Tangent bounds for a 2D quantum dot with 10 electrons (6 up, 4 down) at coupling 8

In the 2D continuum and in oscillator units, 10 electrons (6 up, 4 down) have H = Σ (pᵢ² + rᵢ²)/2 + Σ 8/rᵢⱼ, with 45 pairs. Bound the lowest energy E.

Final and intermediate bounds are rounded outwards (lower ones down, upper ones up), with their coefficients rounded in the safe direction. Gaps come from the printed bounds.

1. No repulsion. The shells hold 1, 2, 3 up and 1, 2, 1 down, with twelve quanta in all, so E ≥ 12 + 10 = 22.

2. One tangent. 1/r is convex in r², so 1/r ≥ 3/(2d) − r²/(2d³) for any d > 0, which leaves a solvable oscillator. The sum of rᵢⱼ² is the particle number times the sum of squared distances from the centre of mass, so only the relative modes soften, to a frequency Ω. Here Ω² = 1 − 80/d³ and the constant is 540/d. Filling shells, the relative modes give at least 21Ω. At and near the optimized d:
d = 4.4: Ω = √(1 − 80/4.4³) ≥ 0.2466 and E ≥ 1 + 21·0.2466 + 540/4.4 ≥ 128.9
d = 5.5: Ω = √(1 − 80/5.5³) ≥ 0.7205 and E ≥ 1 + 21·0.7205 + 540/5.5 ≥ 114.3

3. A determinant. Fill the unit oscillator's orbitals, labelled by right and left circular quanta: (0,0) (1,0) (0,1) (2,0) (1,1) (0,2) for spin up; (0,0) (1,0) (0,1) (2,0) for spin down. The pair distribution follows from the form factors ⟨a|e^(ik·r)|b⟩, quoted without e^(−x/2), where x = k²/2. Each mode contributes the Laguerre polynomial Lₙ(y) on the diagonal, and the squared modulus (m!/n!)y^(n−m)[Lₘ^(n−m)(y)]² between m < n quanta, with y = x/2.
The diagonal form factors sum to 10 − 6x + 5x²/8, whose square is 100 − 120x + 97x²/2 − 15x³/2 + 25x⁴/64.
Exchange removes the sum of all squared moduli, 6 + 4x² − x³ + x⁴/4 (spin up) and 4 + 3x²/2 + x⁴/64 (spin down).
Halving the rest, Σ⟨e^(ik·rᵢⱼ)⟩ = (45 − 60x + 43x²/2 − 13x³/4 + x⁴/16)e^(−x). By Fourier transformation, xʲe^(−x) adds to ⟨rˢ⟩ the Gaussian's value times (−s/2)(1 − s/2)…(j − 1 − s/2).
In Σ⟨1/rᵢⱼ⟩ the powers of x count as 1, 1/2, 3/4, 15/8, … times √(π/2), which gives (45 − 30 + 129/8 − 195/32 + 105/256)·√(π/2) ≤ 31.887.
No particle can lose a quantum, so the centre of mass is in its ground state, and the relative motion has the oscillator energy 12 + 9 = 21, half of it kinetic.

4. The upper bound. Stretching only the relative coordinates by t gives ⟨H⟩ ≤ 1 + 21/(2t²) + 21t²/2 + 255.10/t. At t = 2.3, E ≤ 169.5.

Result: 128.9 ≤ E ≤ 169.5. The gap is 27.5% of the trial energy's rise above step 1, 147.5. The trial state's pairs have an rms distance of 2.3·√(10·21/45) ≈ 4.97 and a mean 1/r of 0.308, where step 2's tangent at d = 4.4 credits them with 0.196.

The single tangent and the same determinant at other couplings, with gaps relative to the upper bound's rise above 22:
Coupling 1.6: 50.56 ≤ 1 + 21·√(1 − 16/2.87³) + 108/2.87 ≤ E ≤ 1 + (21/2)(1.46² + 1/1.46²) + 51.0192/1.46 ≤ 63.26, a gap of 30.8%
Coupling 4.8: 93.69 ≤ 1 + 21·√(1 − 48/3.8³) + 324/3.8 ≤ E ≤ 1 + (21/2)(2² + 1/2²) + 153.0576/2 ≤ 122.16, a gap of 28.4%
Coupling 12: 167.2 ≤ 1 + 21·√(1 − 120/5³) + 810/5 ≤ E ≤ 1 + (21/2)(2.65² + 1/2.65²) + 382.644/2.65 ≤ 220.63, a gap of 26.9%
Coupling 20: 233.2 ≤ 1 + 21·√(1 − 200/5.9³) + 1350/5.9 ≤ E ≤ 1 + (21/2)(3.1² + 1/3.1²) + 637.74/3.1 ≤ 308.8, a gap of 26.4%
Coupling 40: 368.2 ≤ 1 + 21·√(1 − 400/7.4³) + 2700/7.4 ≤ E ≤ 1 + (21/2)(4² + 1/4²) + 1275.48/4 ≤ 488.6, a gap of 25.8%

Second case. 10 electrons (6 up, 4 down) have H = Σ (pᵢ² + rᵢ²)/2 + Σ 1/rᵢⱼ, with 45 pairs.

1. No repulsion. As in the last case.

2. One tangent. Here Ω² = 1 − 10/d³ and the constant is 67.5/d. Filling shells, the relative modes give at least 21Ω. At and near the optimized d:
d = 2.4: Ω = √(1 − 10/2.4³) ≥ 0.5259 and E ≥ 1 + 21·0.5259 + 67.5/2.4 ≥ 40.16
d = 2.6: Ω = √(1 − 10/2.6³) ≥ 0.6565 and E ≥ 1 + 21·0.6565 + 67.5/2.6 ≥ 40.74
d = 3.3: Ω = √(1 − 10/3.3³) ≥ 0.8495 and E ≥ 1 + 21·0.8495 + 67.5/3.3 ≥ 39.29

3. A determinant. As in the last case.

4. The upper bound. Stretching only the relative coordinates by t gives ⟨H⟩ ≤ 1 + 21/(2t²) + 21t²/2 + 31.887/t. At t = 1.3, E ≤ 49.49.

Result: 40.74 ≤ E ≤ 49.49. The gap is 31.8% of the trial energy's rise above step 1, 27.49. The trial state's pairs have an rms distance of 1.3·√(10·21/45) ≈ 2.81 and a mean 1/r of 0.545, where step 2's tangent at d = 2.6 credits them with 0.352.

The single tangent and the same determinant at other couplings, with gaps relative to the upper bound's rise above 22:
Coupling 0.2: 26.067 ≤ 1 + 21·√(1 − 2/2.26³) + 13.5/2.26 ≤ E ≤ 1 + (21/2)(1.07² + 1/1.07²) + 6.3774/1.07 ≤ 28.153, a gap of 33.9%
Coupling 0.6: 33.688 ≤ 1 + 21·√(1 − 6/2.46³) + 40.5/2.46 ≤ E ≤ 1 + (21/2)(1.2² + 1/1.2²) + 19.1322/1.2 ≤ 39.356, a gap of 32.7%
Coupling 1.5: 48.989 ≤ 1 + 21·√(1 − 15/2.83³) + 101.25/2.83 ≤ E ≤ 1 + (21/2)(1.44² + 1/1.44²) + 47.8305/1.44 ≤ 61.053, a gap of 30.9%
Coupling 2.5: 63.97 ≤ 1 + 21·√(1 − 25/3.17³) + 168.75/3.17 ≤ E ≤ 1 + (21/2)(1.64² + 1/1.64²) + 79.7175/1.64 ≤ 81.76, a gap of 29.8%
Coupling 5: 96.07 ≤ 1 + 21·√(1 − 50/3.8³) + 337.5/3.8 ≤ E ≤ 1 + (21/2)(2² + 1/2²) + 159.435/2 ≤ 125.35, a gap of 28.3%